Blume–Capel model on the bcc lattice, with J₁, J₂, J₄, h and D

The infinite bcc lattice consists of the integer points (x, y, z) with all three coordinates even or all odd, with metric R² = x² + y² + z². Each site has a spin S = 0 or ±1, and H = Σ J SᵢSⱼ + Σ D Sᵢ² − Σ h Sᵢ, counting each pair once, with couplings labelled by symmetry class.

class | R² | example | pairs per site
1 | 3 | (0,0,0) to (1,1,1) | 4
2 | 4 | (0,0,0) to (2,0,0) | 3
4 | 11 | (0,0,0) to (3,1,1) | 12

Bound the ground-state energy per site, E₀, for (J₁, J₂, J₄, h, D) = (5, 2, 1, 67, 17), (6, 1, 1, 53, 18), (4, 3, 1, 69, 7), (−10, 8, 3, 1, 44), (6, 4, 1, 54, 5), (4, −2, 1, 1, 3) and (4, 3, −4, 3, −2).

With spatial averages M = ⟨S⟩, Q = ⟨S²⟩ and C = ⟨SᵢSⱼ⟩, the energy per site is E = 4J₁C₁ + 3J₂C₂ + 12J₄C₄ − hM + DQ. An inequality that holds in every state of a small cluster can be averaged over all the cluster's symmetry images. That makes it a linear constraint on these moments in any configuration, periodic or not. Below, a, b, c, … are the values on a cluster's sites, in order, and brackets give the classes of their pairs. Each step adds a constraint that the last optimum violates, and minimizes E again. The steps were picked from a wider search, with the final certificate known.

For (5, 2, 1, 67, 17), E = −67M + 17Q + 20C₁ + 6C₂ + 12C₄. Term by term, E ≥ −105 at the moments (M, Q, C₁, C₂, C₄) = (1, 0, −1, −1, −1).
On the site a (0,0,0), the integer N = a has ⟨N⟩ = M and ⟨N²⟩ = Q, so N(N−1) ≥ 0 gives L₁ = −M + Q ≥ 0. It was −1 at the last optimum; now linear programming gives E ≥ −88 at (1, 1, −1, −1, −1).
On (0,0,0), (3,1,1) [in class 4], (a+b−1)(a+b−2) ≥ 0 gives L₂ = 1 − 3M + Q + C₄ ≥ 0. It was −2; now E ≥ −64 at (1, 1, −1, −1, 1).
On (0,0,0), (1,1,1) [in class 1], (a+b)(a+b−1) ≥ 0 gives L₃ = −M + Q + C₁ ≥ 0. It was −1; now E ≥ −44 at (1, 1, 0, −1, 1).
On (0,0,0), (2,0,0) [in class 2], (a+b−1)(a+b−2) ≥ 0 gives L₄ = 1 − 3M + Q + C₂ ≥ 0. It was −2; now E ≥ −110/3 at (1/3, 1, −2/3, −1, −1).
On the sites of L₂, (a+b)(a+b−1) ≥ 0 gives L₅ = −M + Q + C₄ ≥ 0. It was −1/3; now E ≥ −71/2 at (1/2, 1, −1/2, −1/2, −1/2).
On the sites of L₃, −a − b + ab ≥ −1 in all 3² states, so L₆ = 1 − 2M + C₁ ≥ 0. It was −1/2; now E ≥ −26 at (1/3, 1, −1/3, −1, −2/3).
On the sites of L₄, −a − b + ab ≥ −1 in all 3² states, so L₇ = 1 − 2M + C₂ ≥ 0. It was −2/3; now E ≥ −25 at (1/2, 1/2, 0, 0, 0).
On the triangle a (0,0,0), b (0,2,0), c (3,1,1) [ab in class 2; ac, bc in 4], (a+b+c−1)(a+b+c−2) ≥ 0 gives L₈ = 2 − 9M + 3Q + 2C₂ + 4C₄ ≥ 0. It was −1; now E ≥ −22 at (1/2, 1/2, 0, 0, 1/4).
The certificate is E + 22 = 4L₁ + 4L₃ + 16L₆ + 3L₈, in which no term is negative. From above, a search of periodic cells suggests S = +1 where x ≡ 0 mod 2; otherwise S = 0 (2-site cell). Per cell SᵢSⱼ sums to 0 over 8, 3 over 6 and 0 over 24 pairs, and the moments are (1/2, 1/2, 0, 1/2, 0), so E₀ = −22.
Relative to the ordering energy (a uniformly random configuration’s energy minus this one’s), 34/3 + 22 = 100/3, the gap went 249%, 198%, 126%, 66%, 44%, 41%, 12%, 9.0%, 0, and dropping one constraint reopens it to 2.0% (L₁), 12% (L₃), 31% (L₆) or 9.0% (L₈). The simpler choice of S = +1 everywhere has moments (1, 1, 1, 1, 1), so the certificate's nonzero terms are L₃ = 1 and L₈ = 2, and it lies 4·1 + 3·2 = 10 above the lower bound.

For (6, 1, 1, 53, 18), E = −53M + 18Q + 24C₁ + 3C₂ + 12C₄. With L₁ to L₈, E ≥ −39/2 at (0, 1, −1, −1/2, −1).
On the sites of L₈, −3a − 3b − 5c + a² + b² + 3c² + 2ab + 4ac + 4bc ≥ −2 in all 3³ states, so L₉ = 2 − 11M + 5Q + 2C₂ + 8C₄ ≥ 0. It was −2; now E ≥ −33/2 at (0, 1, −1, −1, −5/8).
On the sites of L₈, −a − b − 2c + 2c² + ab + 2ac + 2bc ≥ −1 in all 3³ states, so L₁₀ = 1 − 4M + 2Q + C₂ + 4C₄ ≥ 0. It was −1/2; now E ≥ −65/4 at (1/4, 3/4, −1/2, −1/2, −1/4).
The certificate is E + 65/4 = (43/4)L₃ + (53/4)L₆ + (5/4)L₉ + (1/2)L₁₀. Take S = −1 where x + y + z ≡ 0 mod 4; S = 0 for 2; otherwise S = +1 (4-site cell). Per cell SᵢSⱼ sums to −8 over 16, 6 over 12 and −24 over 48 pairs, and the moments are (1/4, 3/4, −1/2, 1/2, −1/2), so E₀ = −65/4.
Relative to the ordering energy, 12 + 65/4 = 113/4, the gap went 12%, 0.88%, 0, and dropping one constraint reopens it to 38% (L₃), 27% (L₆), 2.2% (L₉) or 0.88% (L₁₀). The simpler choice of S = +1 where x ≡ 0 mod 2; otherwise S = 0 (2-site cell) has moments (1/2, 1/2, 0, 1/2, 0), so the certificate's nonzero term is L₁₀ = 1/2, and it lies (1/2)·(1/2) = 1/4 above the lower bound.

For (4, 3, 1, 69, 7), E = −69M + 7Q + 16C₁ + 9C₂ + 12C₄. With L₁ to L₁₀, E ≥ −209/7 at (5/7, 1, 3/7, 3/7, 1/7).
On the tetrahedron a (3,1,−1), b (0,0,0), c (0,2,0), d (3,1,1) [ad, bc in 2; ab, ac, bd, cd in 4], N = a+b+c+d has ⟨N⟩ = 4M and ⟨N²⟩ = 4Q + 4C₂ + 8C₄, so (N−2)(N−3) ≥ 0 gives L₁₁ = 3 − 10M + 2Q + 2C₂ + 4C₄ ≥ 0. It was −5/7; now E ≥ −28 at (3/4, 3/4, 1/2, 1/2, 1/2).
The certificate is E + 28 = L₁ + 16L₆ + 3L₇ + 3L₁₁. Take S = 0 where x + y + z ≡ 0 mod 4; otherwise S = +1 (4-site cell). Per cell SᵢSⱼ sums to 8 over 16, 6 over 12 and 24 over 48 pairs, which matches the optimum, so E₀ = −28.
Relative to the ordering energy, 14/3 + 28 = 98/3, the gap went 5.7%, 0, and dropping one constraint reopens it to 40% (L₆), 4.1% (L₇) or 5.7% (L₁₁). Dropping just L₁ costs nothing. For general couplings the multipliers are (8J₁ + 6J₂ − h + 3D)/2 on L₁, h − 8J₁ − 6J₂ − 12J₄ − D on L₂, 4J₁ on L₆, (h − 8J₁ − 24J₄ − D)/2 on L₇ and (8J₁ + 6J₂ + 24J₄ − h + D)/4 on L₁₁. Varying J₄ alone, the proof holds for 1/2 ≤ J₄ ≤ 1. Below 1/2 the structure is beaten by S = +1 everywhere, with moments (1, 1, 1, 1, 1).

For (−10, 8, 3, 1, 44), E = −M + 44Q − 40C₁ + 24C₂ + 36C₄. With L₁ to L₁₁, E ≥ −99 at (−1, 0, 1, −1, −1).
On the sites of L₃, (b−a)(b−a−1) ≥ 0 gives L₁₂ = Q − C₁ ≥ 0. It was −1; now E ≥ −59 at (−1, 0, 0, −1, −1).
On the sites of L₂, (a+b)(a+b+1) ≥ 0 gives L₁₃ = M + Q + C₄ ≥ 0. It was −2; now E ≥ −187/4 at (−1/4, 1, 1, −1, −3/4).
On the sites of L₈, (a+b+2c)(a+b+2c+1) ≥ 0 gives L₁₄ = 2M + 3Q + C₂ + 4C₄ ≥ 0. It was −3/2; now E ≥ −38 at (0, 1, 1, −1, −1/2).
On the tetrahedron a (0,0,0), b (2,0,0), c (1,−1,1), d (1,1,1) [ac, ad, bc, bd in 1; ab, cd in 2], N = c+d−a−b has ⟨N⟩ = 0 and ⟨N²⟩ = 4Q − 8C₁ + 4C₂, so N(N−1) ≥ 0 gives L₁₅ = Q − 2C₁ + C₂ ≥ 0. It was −2; now E ≥ −8 at (0, 1, 1, 1, −1).
On (−2,0,0), (0,0,0), (1,1,1) [bc in 1; ab in 2; ac in 4], (a−b+c)(a−b+c+1) ≥ 0 gives L₁₆ = M + 3Q − 2C₁ − 2C₂ + 2C₄ ≥ 0. It was −3; now E ≥ −26/7 at (0, 1, 4/7, 1/7, −11/14).
On the sites of L₁₁, N = a+b+c+d has ⟨N⟩ = 4M and ⟨N²⟩ = 4Q + 4C₂ + 8C₄, so N(N−1) ≥ 0 gives L₁₇ = −M + Q + C₂ + 2C₄ ≥ 0. It was −3/7; now E ≥ 0 at (0, 0, 0, 0, 0).
The certificate is E = (10/3)L₁₃ + (5/3)L₁₄ + (52/3)L₁₅ + (8/3)L₁₆ + (31/3)L₁₇. Take S = 0 everywhere. Per cell SᵢSⱼ sums to 0 over 4, 0 over 3 and 0 over 12 pairs, which matches the optimum, so E₀ = 0.
Relative to the ordering energy, 88/3, the gap went 338%, 201%, 159%, 130%, 27%, 13%, 0, and dropping one constraint reopens it to 1.7% (L₁₄), 97% (L₁₅), 27% (L₁₆) or 13% (L₁₇). Dropping just L₁₃ costs nothing. As C₂ = (4/3)L₁₃ − (1/3)L₁₄ + (1/3)L₁₅ − (1/3)L₁₆ + (1/3)L₁₇, any configuration within ε of E₀ has −(1/5)ε ≤ C₂ ≤ (2/5)ε.

For (6, 4, 1, 54, 5), E = −54M + 5Q + 24C₁ + 12C₂ + 12C₄. With L₁ to L₁₇, E ≥ −31 at (0, 1, −1, −1, 0).
On the sites of L₁₅, N = a+b+c+d has ⟨N⟩ = 4M and ⟨N²⟩ = 4Q + 8C₁ + 4C₂, so (N−1)(N−2) ≥ 0 gives L₁₈ = 1 − 6M + 2Q + 4C₁ + 2C₂ ≥ 0. It was −3; now E ≥ −97/4 at (3/8, 1, −1/4, 1/8, −3/8).
On the tetrahedron a (3,1,−1), b (0,0,0), c (0,2,0), d (3,1,1), add these lines, whose means follow the arrows:
  −(a + b + c + d) → −4M
  ad + bc → 2C₂
  ab + ac + bd + cd → 4C₄
Over 3⁴ states the least sum is −2, so L₁₉ = 1 − 2M + C₂ + 2C₄ ≥ 0. It was −3/8; now E ≥ −22 at (1/2, 1, 0, 0, 0).
The certificate is E + 22 = 12L₆ + 3L₁₈ + 6L₁₉ + (1 − Q). Take S = −1 where x + y + z ≡ 0 mod 4; otherwise S = +1 (4-site cell). Per cell SᵢSⱼ sums to 0 over 16, 0 over 12 and 0 over 48 pairs, which matches the optimum, so E₀ = −22.
Relative to the ordering energy, 10/3 + 22 = 76/3, the gap went 36%, 8.9%, 0, and dropping one constraint reopens it to 21% (L₆), 36% (L₁₈) or 8.9% (L₁₉). For general couplings the multipliers are (2h − 4J₁ − 12J₂)/3 on L₆, (3J₂ + h − 8J₁ − 18J₄)/3 on L₇, (8J₁ + 6J₂ − h)/6 on L₁₈, 6J₄ on L₁₉ and (8J₁ + 6J₂ − h − 3D)/3 on (1 − Q). Varying J₄ alone, the proof holds for 0 ≤ J₄ ≤ 1.

For (4, −2, 1, 1, 3), E = −M + 3Q + 16C₁ − 6C₂ + 12C₄. With L₁ to L₁₉, E ≥ −31 at (0, 1, −1, 1, −1).
The certificate is E + 31 = 2L₃ + L₁₃ + 14(1 + C₁) + 6(1 − C₂) + 11(1 + C₄). Take S = −1 where x ≡ 0 mod 2; otherwise S = +1 (2-site cell). Per cell SᵢSⱼ sums to −8 over 8, 6 over 6 and −24 over 24 pairs, which matches the optimum, so E₀ = −31.
As M = −(1/2)L₃ + (1/2)L₁₃ + (1/2)(1 + C₁) − (1/2)(1 + C₄), any configuration within ε of E₀ has −(1/4)ε ≤ M ≤ (1/2)ε.

For (4, 3, −4, 3, −2), E = −3M − 2Q + 16C₁ + 9C₂ − 48C₄. With L₁ to L₁₉, E ≥ −147/2 at (−1/2, 1, −1, −1, 1).
On the sites of L₈, (2a+2b−3c)(2a+2b−3c−1) ≥ 0 gives L₂₀ = −M + 17Q + 8C₂ − 24C₄ ≥ 0. It was −29/2; now E ≥ −465/8 at (0, 1, −1, 7/8, 1).
On the sites of L₁₆, (2b+3c−2a)(2b+3c−2a−1) ≥ 0 gives L₂₁ = −3M + 17Q + 12C₁ − 8C₂ − 12C₄ ≥ 0. It was −14; now E ≥ −605/12 at (−1, 1, −1, −1/12, 13/18).
On the sites of L₈, (2a+2b−3c)(2a+2b−3c+1) ≥ 0 gives L₂₂ = M + 17Q + 8C₂ − 24C₄ ≥ 0. It was −2; now E ≥ −7781/158 at (−19/79, 1, −1, −35/158, 148/237).
On (0,0,0), (2,0,0), (1,1,1) [ac, bc in 1; ab in 2], (2a+2b+3c)(2a+2b+3c−1) ≥ 0 gives L₂₃ = −7M + 17Q + 24C₁ + 8C₂ ≥ 0. It was −560/79; now E ≥ −142/3 at (0, 1, −17/24, 0, 17/24).
On a (−1,1,−1), b (0,0,0), c (2,0,0), d (0,2,0), e (2,2,0), f (−1,1,1), g (1,1,3), add:
  ab + ad + bf + df → 4C₁
  2(af + ce) − (bc + de) → 2C₂
  −(bg + cg + dg + eg) − 2(ac + ae + cf + ef) → −12C₄
Over 3⁷ states the least sum is −6, so L₂₄ = 3 + 2C₁ + C₂ − 6C₄ ≥ 0. It was −8/3; now E ≥ −28 at (1, 1, 1, 1, 1).
The certificate is E + 28 = (1/3)L₆ + (7/6)L₇ + (47/6)L₂₄ + 2(1 − Q) + (1 − C₄). Take S = +1 everywhere. Per cell SᵢSⱼ sums to 4 over 4, 3 over 3 and 12 over 12 pairs, which matches the optimum, so E₀ = −28.
Relative to the ordering energy, −4/3 + 28 = 80/3, the gap went 171%, 113%, 84%, 80%, 73%, 0, and dropping one constraint reopens it to 73% (L₂₄). Dropping just L₆ or L₇ costs nothing. For general couplings the multipliers are (4J₁ − 6J₂ + h)/3 on L₆, (12J₂ + h − 8J₁)/6 on L₇, (8J₁ + 6J₂ − h)/6 on L₂₄, −D on (1 − Q) and h − 8J₁ − 6J₂ − 12J₄ on (1 − C₄). Varying h alone, the proof holds for 2 ≤ h ≤ 50.

The searches whose results were kept took 1 s.